Slowest relaxation of exchange of single quanta between equally spaced levels

N particles react by
A + C ⇌ 2B, k = 9 forward, 1 back
A + D ⇌ B + C, k = 9 forward, 3 back
A + E ⇌ B + D, k = 3 forward, 1 back
B + D ⇌ 2C, k = 3 forward, 9 back
B + E ⇌ C + D, k = 3 forward, 9 back
C + E ⇌ 2D, k = 1 forward, 1 back
at rates k·nn′/N, or k·n(n − 1)/N for like reactants. Bound the master equation's least nonzero decay rate Δ, over all compositions, as N → ∞.

All bounds are rounded outwards (lower ones down, upper ones up). The percentage width comes from the printed bounds.

Write dp/dt = −Hp/N. Detailed balance holds at A:B:C:D:E = 1:3:1:1:1, so H is similar to a sum of positive terms hᵢⱼ, one for each pair of particles. It conserves n(B) + 2n(C) + 3n(D) + 4n(E). Two particles: H = [[9,−2], [−9,2]] on AC,BB; H = [[9,−3], [−9,3]] on AD,BC; H = [[3,−1,0], [−3,4,−18], [0,−3,18]] on AE,BD,CC; H = [[3,−9], [−3,9]] on BE,CD; H = [[1,−2], [−1,2]] on CE,DD; and H = 0 on any other pair. So a pair term has norm at most 21.175.

Upper bounds. The fractions obey a′ = −9ac − 9ad − 3ae + b² + 3bc + bd, b′ = 18ac + 9ad + 3ae − 2b² − 3bc − 4bd − 3be + 9c² + 9cd, c′ = −9ac + 9ad + b² − 3bc + 6bd + 3be − 18c² − 9cd − ce + d², d′ = −9ad + 3ae + 3bc − 4bd + 3be + 9c² − 9cd + 2ce − 2d², e′ = −3ae + bd − 3be + 9cd − ce + d². Near an equilibrium, linear observables are eigenfunctions up to an error of order 1/√N, so each nonzero eigenvalue x of the linearized dynamics is at least Δ. Among the species present, its matrix is minus the Jacobian. For absent species it is instead minus the rate matrix of one such particle in that background, which counts as lost when a reaction leaves two of them. A search for equilibria with low x gave these examples. By composition A:B:C:D:E,
1:0:0:0:0 has [[0,0,0,0,0], [0,0,0,0,0], [0,0,9,0,0], [0,0,0,9,0], [0,0,0,0,3]], x²(x − 3)(x − 9)² = 0, so Δ ≤ 3.
0:0:0:0:1 has [[3,0,0,0,0], [0,3,0,0,0], [0,0,1,0,0], [0,0,0,0,0], [0,0,0,0,0]], x²(x − 1)(x − 3)² = 0, so Δ ≤ 1.
1:18:36:216:1296 has [[6156,−360,−45,−9,3], [−6480,4932,−2556,−261,51], [−1620,−5112,4599,−225,−18], [−1944,−3132,−1350,1269,−129], [3888,3672,−648,−774,93]]/1567, so Δ ≤ 1.391.
1:3:1:1:1 has [[21,−10,0,6,3], [−30,22,−36,−6,6], [0,−12,64,−20,−8], [6,−2,−20,34,−14], [3,2,−8,−14,13]]/7, x²(343x³ − 7546x² + 50568x − 103680) = 0, so Δ ≤ 4.030.
1:6:4:8:16 has [[156,−32,−9,3,3], [−192,116,−144,−21,15], [−36,−96,259,−25,−14], [24,−28,−50,101,−29], [48,40,−56,−58,25]]/35, x²(42875x³ − 804825x² + 4639705x − 8215623) = 0, so Δ ≤ 3.496.

Lower bounds. H² sums products of pair terms that coincide (≥ 0), share one particle (T) or are disjoint (R ≥ 0). If T + tR ≥ κH for n particles and some fixed t, averaging over the n-subsets of N particles gives T + tR(n − 3)/(N − 3) ≥ κH(N − 2)/(n − 2). For large N the left side is at most H², so Δ ≥ κ/(n − 2). For n = 3, κ is the least generalized eigenvalue away from the zero mode. On the classes of connected states on which H acts:
AAC,ABB: H = [[18,−2], [−18,2]], T = [[162,−18], [−162,18]], κ = 9
AAD,ABC,BBB: H = [[18,−3,0], [−18,12,−6], [0,−9,6]], T = [[162,−54,18], [−324,117,−42], [162,−63,24]], κ² − 13κ + 9 = 0, κ = (13 − √133)/2
AAE,ABD,ACC,BBC: H = [[6,−1,0,0], [−6,13,−18,−6], [0,−3,36,−2], [0,−9,−18,8]], T = [[18,−12,0,6], [−72,102,−378,−18], [0,−63,810,−48], [54,−27,−432,60]], 7κ³ − 213κ² + 1296κ − 1107 = 0, κ = 1.019
ABE,ACD,BBD,BCC: H = [[6,−9,−2,0], [−3,27,−2,−6], [−3,−9,10,−18], [0,−9,−6,24]], T = [[21,−171,0,72], [−57,513,−10,−198], [0,−45,64,−162], [36,−297,−54,288]], 18κ³ − 513κ² + 2984κ − 1041 = 0, κ = 0.3724
ACE,ADD,BBE,BCD,CCC: H = [[13,−2,−2,−1,0], [−1,20,0,−3,0], [−9,0,8,−9,0], [−3,−18,−6,16,−54], [0,0,0,−3,54]], T = [[78,−42,−14,2,0], [−21,234,20,−71,162], [−63,180,42,−99,486], [6,−426,−66,312,−2592], [0,54,18,−144,1944]], 142κ⁴ − 8316κ³ + 129327κ² − 648558κ + 880308 = 0, κ = 2.170
ADE,BCE,BDD,CCD: H = [[12,−3,−2,0], [−9,7,−2,−18], [−3,−1,10,−18], [0,−3,−6,36]], T = [[57,−19,−24,72], [−57,57,98,−522], [−36,49,64,−414], [36,−87,−138,864]], 26κ³ − 725κ² + 2110κ + 2793 = 0, κ = −0.9812
AEE,BDE,CCE,CDD: H = [[6,−1,0,0], [−6,7,−18,−18], [0,−3,20,−2], [0,−3,−2,20]], T = [[18,−6,0,18], [−36,54,−54,−234], [0,−9,74,−20], [18,−39,−20,236]], 11κ³ − 203κ² + 954κ − 1311 = 0, κ = 2.686
BEE,CDE,DDD: H = [[6,−9,0], [−6,10,−6], [0,−1,6]], T = [[18,−36,54], [−24,49,−78], [6,−13,24]], κ² − 7κ + 3 = 0, κ = (7 − √37)/2
CEE,DDE: H = [[2,−2], [−2,2]], T = [[2,−2], [−2,2]], κ = 1
That proves nothing.
For n = 4, t = 1, κ is the least generalized eigenvalue away from the zero mode. On the worst classes of connected states on which H acts:
AABE,AACD,ABBD,ABCC,BBBC: H = [[9,−9,−2,0,0], [−3,45,−2,−6,0], [−6,−18,19,−18,−9], [0,−18,−6,42,−6], [0,0,−9,−18,15]], T + R = [[60,−342,−24,72,18], [−114,1674,−64,−414,54], [−72,−576,322,−432,−90], [72,−1242,−144,1440,−222], [54,486,−90,−666,240]], 188κ⁴ − 15721κ³ + 408061κ² − 3524798κ + 5480232 = 0, κ = 1.971
ADEE,BCEE,BDDE,CCDE,CDDD: H = [[15,−3,−2,0,0], [−9,11,−2,−18,0], [−6,−2,13,−18,−27], [0,−6,−6,38,−6], [0,0,−3,−2,33]], T + R = [[132,−38,−36,72,54], [−114,146,84,−630,162], [−108,84,186,−432,−810], [72,−210,−144,1072,−246], [18,18,−90,−82,840]], 364κ⁴ − 23389κ³ + 464383κ² − 2788710κ + 2946456 = 0, κ = 1.333
BEEE,CDEE,DDDE: H = [[9,−9,0], [−9,11,−6], [0,−2,6]], T + R = [[54,−72,54], [−72,100,−84], [18,−28,30]], κ² − 11κ + 12 = 0, κ = (11 − √73)/2
CEEE,DDEE: H = [[3,−2], [−3,2]], T + R = [[6,−4], [−6,4]], κ = 2
So Δ ≥ 0.613.

Lower bounds on Δ as n grows. Knabe's version uses only the n-particle gap ε and the pair term's norm, and the other columns are κ/(n − 2):
n | largest matrix | gap ε of H ≥ | Knabe (ε − 21.175)/(n − 2) | t = 0 | t = 1 | t = 100 | seconds
3 | 5 | 4 | none | fails (≈ −0.98) | fails (≈ −0.98) | fails (≈ −0.98) | 0.03
4 | 8 | 5 | none | 0.512 | 0.613 | 0.613 | 0.1
5 | 12 | 6 | none | 0.697 | 0.697 | 0.697 | 0.1
7 | 24 | 8 | none | 0.786 | 0.786 | 0.786 | 0.2
10 | 55 | 11 | none | 0.851 | 0.851 | 0.851 | 0.6
15 | 150 | 15.68 | none | 0.900 | 0.900 | 0.900 | 2

So 0.900 ≤ Δ ≤ 1, a width of 10% of the upper bound. A worst state (uncertified) at n = 15, t = 100 has mean composition ≈0:2:3:9:86%, against 0:0:0:0:100% for the best equilibrium above.